Smearing bounds for an electron gas in three bands

Point charges Z fill space on a rigid background of charge density −3/(4πr_s³), with Coulomb forces, in Hartree units. We bound the ground-state energy per particle, ε, at r_s = 0.1, 0.8, 8 and 20.

Species | Fixed share | Z | Principal masses | Statistics
A | 0.2 | 1 | 1 | Fermi, four flavours
B | 0.2 | 1 | 3, 3, 15 | Fermi, four flavours
C | 0.6 | 1 | 8, 8, 160 | Fermi, eight flavours

Bounds are rounded outwards (lower ones down, upper ones up) unless marked "about", and each species' trial energy is rounded up. Gaps come from the printed numbers.

Following Lieb and Narnhofer, smear each charge over a radius R, with a share Q(y) of it within yR. By Newton's theorem that lowers the repulsion, and with the self-energies Z²α/R added the electrostatic energy is positive. Here α = (1 + ∫₀¹Q²/y² dy)/2. The background costs ZβR²/(2r_s³) more, with β = ∫₀¹y² dQ. The best R = r_s∛(Zα/β) bounds the potential energy by −cZ^(5/3)/r_s, where c = (3/2)∛(α²β).

(a) The density ∝ (1 − y⁶) has Q = (3/2)y³ − (1/2)y⁹, so Q²/y² = (9/4)y⁴ − (3/2)y¹⁰ + (1/4)y¹⁶. Then 2α = 1 + 9/20 − 3/22 + 1/68 = 1242/935, and β = 9/10 − 9/22 = 27/55. So ∛(α/β) = 1.106 and c ≤ 0.9008.

(b) The density ∝ (1 + y²)/y² has Q = (3/4)y + (1/4)y³, so Q²/y² = 9/16 + (3/8)y² + (1/16)y⁴. Then 2α = 1 + 9/16 + 1/8 + 1/80 = 17/10, and β = 1/4 + 3/20 = 2/5. So ∛(α/β) = 1.286 and c ≤ 0.9918.

(c) The density ∝ (1 + y³)(1 − y⁴)/y² has Q = (40/37)y + (10/37)y⁴ − (8/37)y⁵ − (5/37)y⁸, so Q²/y² = 1600/1369 + (800/1369)y³ − (640/1369)y⁴ + (100/1369)y⁶ − (560/1369)y⁷ + (64/1369)y⁸ − (100/1369)y¹⁰ + (80/1369)y¹¹ + (25/1369)y¹⁴. Then 2α = 1 + 1600/1369 + 200/1369 − 128/1369 + 100/9583 − 70/1369 + 64/12321 − 100/15059 + 20/4107 + 5/4107 = 2073206/948717, and β = 40/111 + 20/111 − 40/259 − 4/37 = 72/259. So ∛(α/β) = 1.578 and c ≤ 1.0386.

The uniform ball has α = β = 3/5 and c = 9/10, the best of these. Ideal Fermi seas, with the masses' geometric mean, bound the kinetic energy by (0.2 × 0.238054 + 0.2 × 0.0464050 + 0.6 × 0.0143649)/r_s² = 0.0655107/r_s². From above, fermions take the best of a Fermi sea, a polarized one and a polarized determinant of Gaussians on a bcc lattice. The species are either mixed but independent, or apart in neutral domains, and the table has each one's energy per particle.

r_s | 0.1 | 0.8 | 8 | 20
ε ≥, (a) | −2.457 | −1.024 | −0.1116 | −0.04488
ε ≥, (b) | −3.367 | −1.138 | −0.1230 | −0.04943
ε ≥, (c) | −3.835 | −1.196 | −0.1289 | −0.05177
ε ≥, uniform balls | −2.449 | −1.023 | −0.1115 | −0.04484
A mixed | 21.679 (sea) | 0.107 (sea) | −0.0359 (crystal) | −0.01869 (crystal)
B mixed | 2.628 (sea) | −0.216 (polarized) | −0.0507 (crystal) | −0.02248 (crystal)
C mixed | −0.602 (sea) | −0.473 (crystal) | −0.0793 (crystal) | −0.03397 (crystal)
ε ≤, mixed | 4.501 | −0.305 | −0.0649 | −0.02861
A apart | 65.972 (sea) | 0.634 (sea) | −0.0457 (crystal) | −0.02805 (crystal)
B apart | 10.127 (sea) | −0.218 (sea) | −0.0792 (crystal) | −0.03649 (crystal)
C apart | −0.398 (sea) | −0.511 (crystal) | −0.0926 (crystal) | −0.03989 (crystal)
ε ≤, apart | 14.981 | −0.223 | −0.0805 | −0.03684
best gap/(0.9/r_s) | 77% | 64% | 28% | 18%

With each species in its own neutral domain, the kinetic bound becomes about 0.178469/r_s², so ε ≥ 8.846 at r_s = 0.1. That exceeds the upper bound, so there they don't separate in that way.